Free energy of a four-state model with exclusions on the square lattice

Each site of the infinite square lattice is in one of the states a, b, c, d. Nearest neighbours may not form the pairs bd or cd, in either order. The states have activities (1, 2, 2, 3). Bound κ = lim Z^(1/N), where Z sums these weights on a rectangle of N sites with free boundaries. The free energy per site is −kT ln κ.

Bounds are rounded outwards (lower ones down, upper ones up), and the gaps between them come from the printed numbers.

Let λₙ and μₙ be the growth factors of Z per row on an open strip and on a cylinder, with rows of n sites. Building Z column by column instead uses a matrix S that is symmetric, because the weights are mirror symmetric. Rayleigh's principle for S, with half of a strip as trial vector, gives κ^(n−m) ≥ λₙ/λₘ for odd m < n, and tr Sⁿ gives κⁿ ≤ μₙ for even n (Calkin–Wilf).

Each growth factor is the top eigenvalue of a transfer matrix T. Rows equivalent under spatial symmetry or exchanging b with c form one class, as do those joined by a slash, which continue alike. Entry (i, j) sums the weights of all rows of class j that can follow one of class i. Rows that are forbidden, or that nothing can follow, are left out.

Strip of 1, on a, b, d: T = [1 4 3; 1 4 0; 1 0 3] has the characteristic factor x³ − 8x² + 12x + 12, so λ₁ ≈ 5.3209.
Strip of 2, on aa, ab, ad, bb/bc, dd: T = [1 8 6 16 9; 1 8 3 16 0; 1 4 6 0 9; 1 8 0 16 0; 1 0 6 0 9] maps (57, 51, 18, 49, 10) to (1447, 1303, 459, 1249, 255), so 1447/57 ≤ λ₂ ≤ 1303/51. Numerically, λ₂ ≈ 25.504. Closing it changes nothing, so μ₂ = λ₂.
Strip of 3, on aaa, aab, aad, aba, abb/abc, ada, add, bab/bac, bad, bbb/bbc/bcb, dad, ddd: T = [1 8 6 4 32 3 18 16 24 64 9 27; 1 8 3 4 32 3 9 16 12 64 0 0; 1 4 6 4 16 3 18 0 12 0 9 27; 1 8 6 4 32 0 0 16 24 64 9 0; 1 8 3 4 32 0 0 16 12 64 0 0; 1 8 6 0 0 3 18 16 24 0 9 27; 1 4 6 0 0 3 18 0 12 0 9 27; 1 8 0 4 32 3 0 16 0 64 0 0; 1 4 3 4 16 3 9 0 12 0 0 0; 1 8 0 4 32 0 0 16 0 64 0 0; 1 0 6 4 0 3 18 0 0 0 9 27; 1 0 6 0 0 3 18 0 0 0 9 27] maps (96, 91, 25, 93, 89, 27, 11, 87, 22, 87, 9, 6) to (12204, 11523, 3192, 11763, 11343, 3416, 1396, 11085, 2775, 11004, 1140, 768), so 2775/22 ≤ λ₃ ≤ 768/6. Numerically, λ₃ ≈ 126.86.
Cylinder of 3, on aaa, aab, aad, abb/abc, add, bbb/bbc, ddd: T = [1 12 9 48 27 64 27; 1 12 6 48 9 64 0; 1 8 9 16 27 0 27; 1 12 3 48 0 64 0; 1 4 9 0 27 0 27; 1 12 0 48 0 64 0; 1 0 9 0 27 0 27] maps (163, 158, 39, 156, 14, 155, 9) to (20439, 19827, 4895, 19584, 1767, 19467, 1135), so 20439/163 ≤ μ₃ ≤ 1767/14. Numerically, μ₃ ≈ 125.56.
Cylinder of 4, on aaaa, aaab, aaad, aabb/aabc, aadd, abab/abac, abad, abbb/abbc/abcb, adad, addd, bbbb/bbbc/bbcc/bcbc, dddd: T = [1 16 12 64 36 32 48 256 18 108 256 81; 1 16 9 64 18 32 36 256 9 27 256 0; 1 12 12 32 36 16 36 64 18 108 0 81; 1 16 6 64 9 32 24 256 0 0 256 0; 1 8 12 16 36 0 24 0 18 108 0 81; 1 16 6 64 0 32 24 256 9 0 256 0; 1 12 9 32 18 16 36 64 9 27 0 0; 1 16 3 64 0 32 12 256 0 0 256 0; 1 8 12 0 36 16 24 0 18 108 0 81; 1 4 12 0 36 0 12 0 18 108 0 81; 1 16 0 64 0 32 0 256 0 0 256 0; 1 0 12 0 36 0 0 0 18 108 0 81], so μ₄ ≈ 627.84.

Each eigenvalue lies between a Rayleigh quotient and the largest ratio (Tv)ᵢ/vᵢ of a positive vector (Collatz–Wielandt), and what follows uses those enclosures unrounded, or the exact values. The table takes the best m, and gives the least gap so far in ln κ over the estimated entropy, Δ ≈ 1.06 per site. The time at n = 5 includes finding μ₅.
n | m | κ ≥ | κ ≤ | gap/Δ | time
2 | 1 | 4.7931 | 5.0502 | 4.9% | <0.01 s
3 | 1 | 4.8829 | – | 3.2% | <0.01 s
4 | 3 | 5.0008 | 5.0057 | 0.092% | <0.01 s
5 | 3 | 5.0027 | – | 0.057% | 0.01 s
6 | 5 | 5.00532 | 5.00544 | 0.0023% | 0.05 s
7 | 5 | 5.005371 | – | 0.0013% | 0.04 s
8 | 7 | 5.0054283 | 5.0054308 | 4.7×10⁻⁵% | 1 s
9 | 7 | 5.0054293 | – | 2.8×10⁻⁵% | 1 s

The trial vector may also weight the states a, b, c, d along each side of the strip: (1, 1, 1, 0) lifts √(λ₃/λ₁) from 4.8829 to 5.0024, and (1, 2, 0, 0) lifts √(λ₅/λ₃) from 5.002779 to 5.005384.

Altogether 5.0054293 ≤ κ ≤ 5.0054308, so 1.61052318 ≤ ln κ ≤ 1.61052349. With all weights raised to the powers 1 ∓ 0.002, μ₈ gives κ ≤ 4.9999025 and κ ≤ 5.0109669. As ln κ is convex in that power, chords to κ ≥ 5.0054293 bound its slope, the mean log weight per site: 0.55238 ≤ ⟨ln w⟩ ≤ 0.55286. So the entropy has 1.05766 ≤ ln κ − ⟨ln w⟩ ≤ 1.05815.